Bounds on the charge gap of indolizine in the Hubbard model

The molecule is C₈H₇N, with the SMILES c1ccn2cccc2c1. Its nine heavy atoms, numbered in that order, have one π orbital each, and the 10 bonds are 1–2–…–9, 1–9 and 4–8. The Hamiltonian is H = −t Σ hᵢⱼ + Σ εᵢnᵢ + U Σ nᵢ↑nᵢ↓, where hᵢⱼ = Σσ (c†ᵢσ cⱼσ + h.c.) hops along a bond. Here t = 1 and U = 8, so energies are in units of t. The site energy εᵢ is −5.5 on nitrogen 4, and 0 elsewhere.

E(N) is the lowest energy of this finite lattice model with N π electrons and any spin. We bound Δ = E(11) + E(9) − 2E(10), the model's ionization energy less its electron affinity.

Bounds are rounded outwards (lower ones down, upper ones up). Differences and percentages come from the printed numbers.

The Hückel levels are −6.0201, −1.7567, −1.5249, −0.9688, −0.3343, 0.5845, 1.0361, 1.5656 and 1.9186, so 10 free electrons close a shell below a gap of 0.9188. Atom by atom, the frontier orbitals are (0.38, −0.19, −0.44, 0.04, 0.49, 0.12, −0.45, −0.27, 0.32) at −0.3343 and (0.46, 0.13, −0.53, 0.18, −0.36, 0.03, 0.34, −0.23, −0.40) at 0.5845.

energy | N = 9 | N = 10 | N = 11 | second difference
free electrons | −20.8753 | −21.2096 | −20.6251 | 0.9188
least interaction energy | 0 | 8 | 16 | 0
best determinant found (upper bounds) | −8.163 | −5.251 | 1.809 | 4.148
Lanczos vector (upper bounds) | −9.122 | −5.995 | 0.656 | 3.524

The Lanczos vectors have spins 1/2, 0 and 1/2. To prove Δ > 0, lower bounds on E(9) and E(11) must add up to more than 2×(−5.995) = −11.990. For each N we minimize ⟨H⟩ over moments for which ⟨A†B⟩ is a positive semidefinite matrix and ⟨A†(Σnᵢ − N)⟩ = 0, and verify the dual solution in interval arithmetic. For N = 9 and 11 every multiplet has a member with total Sᶻ = ½, so that is fixed too. Rung 0 draws A and B from 1, cᵢσ, nᵢ, nᵢ↑nᵢ↓, cᵢ↑cᵢ↓ and the spins Sᵢ, and each later rung adds a family, all together with adjoints, spin-rotated images and i ↔ j.

rung | added | most moments | seconds | E(9) ≥ | E(10) ≥ | E(11) ≥ | Δ ≥ | Δ ≤
0 | – | 495 | 0.7 | −17.338 | −13.203 | −4.626 | −9.974 | 17.940
1 | nᵢ↓cᵢ↑ on the 9 atoms | 711 | 1.0 | −10.259 | −6.811 | −0.667 | 1.064 | 5.156
2 | Sᶻᵢcⱼ↑ + S⁻ᵢcⱼ↓ on the 10 bonds | 1644 | 7.1 | −9.677 | −6.324 | 0.069 | 2.382 | 4.182
3 | Sᶻᵢcₖ↑ + S⁻ᵢcₖ↓ on the 13 pairs i, k two bonds apart | 3859 | 66 | −9.467 | −6.159 | 0.201 | 2.724 | 3.852
4 | Sᵢ×Sⱼ on the 10 bonds | 3988 | 64 | −9.466 | −6.156 | 0.202 | 2.726 | 3.846

Rung 1 is the first to prove Δ > 0. By the last, 10 electrons are favoured over both 9 and 11 for every chemical potential between −5.995 + 9.466 = 3.471 and 0.202 + 5.995 = 6.197. From rung 1 on, the interaction provably widens the free gap of 0.9188. Rung 3 shows that the determinants' 4.148 is too high. The last brackets on the three energies are 0.344, 0.161 and 0.454 wide, which makes that on Δ 1.120 wide, or 32% of the trial states' |Δ|.

Rung 2 gives these bounds when it is told less about the sector.

rung 2 with | E(9) ≥ | E(10) ≥ | E(11) ≥ | Δ ≥ | Δ ≤
no condition on Sᶻ | −9.741 | −6.324 | 0.029 | 2.278 | 4.182
only ⟨Σnᵢ⟩ = N | −9.741 | −6.325 | 0.029 | 2.278 | 4.184

These are some of the last rung's uncertified moments, with the trial states' in brackets.

moment | N = 9 | N = 10 | N = 11
⟨n₁⟩ | 0.980 (0.987) | 1.006 (1.002) | 1.155 (1.172)
⟨n₂⟩ | 0.978 (0.984) | 1.009 (1.006) | 1.128 (1.103)
⟨n₃⟩ | 0.934 (0.929) | 1.025 (1.022) | 1.100 (1.071)
⟨n₄⟩ | 1.310 (1.282) | 1.872 (1.897) | 1.897 (1.911)
⟨n₅⟩ | 0.938 (0.942) | 1.029 (1.026) | 1.107 (1.083)
⟨n₆⟩ | 0.979 (0.989) | 1.012 (1.010) | 1.126 (1.100)
⟨n₇⟩ | 0.975 (0.984) | 1.013 (1.010) | 1.158 (1.174)
Σ⟨nᵢ↑nᵢ↓⟩ | 0.601 (0.567) | 1.288 (1.280) | 2.199 (2.216)